The bottom of a frustrated band on an infinite decorated chain of four sites per cell

The operator cᵢ† puts a particle on site i. H is the sum of h over all shifts of the site numbers by multiples of 4. Enclose the lowest one-particle energy E₀ for
  (a) h = (2c₁†c₃ + c₁†c₆ + 2c₂†c₃ + c₂†c₄ + c₂†c₅ + 2c₃†c₄ + h.c.) − c₁†c₁ − c₂†c₂ − c₃†c₃ + c₄†c₄
  (b) h = (c₁†c₃ − c₁†c₆ + c₂†c₃ + c₂†c₄ + c₂†c₅ + c₃†c₄ + h.c.) + 2c₁†c₁
  (c) h = (c₁†c₃ − c₁†c₆ + c₂†c₃ − c₂†c₄ + c₂†c₅ − c₃†c₄ + h.c.) − c₂†c₂
  (d) h = (c₁†c₃ + c₁†c₆ + c₂†c₃ + c₂†c₄ + c₂†c₅ + c₃†c₄ + h.c.) + c₂†c₂ − c₄†c₄

Bounds are rounded outwards (lower ones down, upper ones up). Percentages come from the rounded numbers as printed.

(a) For amplitudes that gain a phase z = exp(ik) per cell, H becomes
  [−1, z + z⁻¹, 2, 0]
  [z⁻¹ + z, −1, 2, 1]
  [2, 2, −1, 2]
  [0, 1, 2, 1]
Making every hopping negative can only lower E₀, as replacing ψ by |ψ| shows. The least ratio Hψ/ψ of any positive ψ is then a lower bound (Barta). With all hoppings negative and z = 1, (7, 8, 8, 4) goes to (−39, −42, −46, −20), so E₀ ≥ −23/4 = −5.75.

With the true signs, and x = cos k in [−1, 1], the leading minors of H + 5.1 are
  4.1
  −4x² + 16.81 ≥ 12.81, least at x = −1
  −16.4x² + 16x + 36.121 ≥ 3.721, least at x = −1
  −84.04x² + 81.6x + 173.0881 ≥ 7.4481, least at x = −1
The last is never negative and the others are positive, so by Sylvester's criterion E₀ ≥ −5.1. But det(H + 5) = −80x² + 80x + 148 is −12 at x = −1, so a level lies below −5.

Hence −5.1 ≤ E₀ ≤ −5, a gap of 2.2% of the upper bound's depth below the spectrum's mean (at −1/2). Numerically (uncertified) E₀ ≈ −5.0630, so the upper bound has 63% of the slack.

(b) Now H(z) is
  [2, −z + z⁻¹, 1, 0]
  [−z⁻¹ + z, 0, 1, 1]
  [1, 1, 0, 1]
  [0, 1, 1, 0]
With all hoppings negative and z = 1, (4, 6, 5, 4) goes to (−9, −17, −14, −11), so E₀ ≥ −17/6 ≥ −2.84.

With the true signs, the leading minors of H + 2 are
  4
  4x² + 4 ≥ 4, least at x = 0
  8x² + 2 ≥ 2, least at x = 0
  12x² + 1 ≥ 1, least at x = 0
So E₀ ≥ −2. But det(H + 1.9) = 10.44x² − 0.7299 is −0.7299 at x = 0, so a level lies below −1.9.

Hence −2 ≤ E₀ ≤ −1.9, a gap of 4.2% of the upper bound's depth below the spectrum's mean (at 1/2). Numerically E₀ ≈ −1.9460, so the lower bound has 54% of the slack.

(c) Now H(z) is
  [0, −z + z⁻¹, 1, 0]
  [−z⁻¹ + z, −1, 1, −1]
  [1, 1, 0, −1]
  [0, −1, −1, 0]
With all hoppings negative and z = 1, (6, 8, 5, 4) goes to (−21, −29, −18, −13), so E₀ ≥ −29/8 ≥ −3.63.

With the true signs, the leading minors of H + 3.1 are
  3.1
  4x² + 2.51 ≥ 2.51, least at x = 0
  12.4x² + 2.581 ≥ 2.581, least at x = 0
  34.44x² + 3.0811 ≥ 3.0811, least at x = 0
So E₀ ≥ −3.1. But det(H + 3) = 32x² − 1 is −1 at x = 0, so a level lies below −3.

Hence −3.1 ≤ E₀ ≤ −3, a gap of 3.6% of the upper bound's depth below the spectrum's mean (at −1/4). Numerically E₀ ≈ −3.0263, so the lower bound has 74% of the slack.

(d) Now H(z) is
  [0, z + z⁻¹, 1, 0]
  [z⁻¹ + z, 1, 1, 1]
  [1, 1, 0, 1]
  [0, 1, 1, −1]
With all hoppings negative and z = 1, (1, 1, 1, 1) goes to (−3, −3, −3, −3), so E₀ ≥ −3.

With the true signs, the leading minors of H + 2.4 are
  2.4
  −4x² + 8.16 ≥ 4.16, least at x = −1
  −9.6x² + 4x + 13.784 ≥ 0.184, least at x = −1
  −9.44x² + 1.6x + 11.1776 ≥ 0.1376, least at x = −1
So E₀ ≥ −2.4. But det(H + 2.3) = −7.96x² + 1.2x + 8.1341 is −1.0259 at x = −1, so a level lies below −2.3.

Hence −2.4 ≤ E₀ ≤ −2.3, a gap of 4.3% of the upper bound's depth below the spectrum's mean (at 0). Numerically E₀ ≈ −2.3901, so the upper bound has 90% of the slack.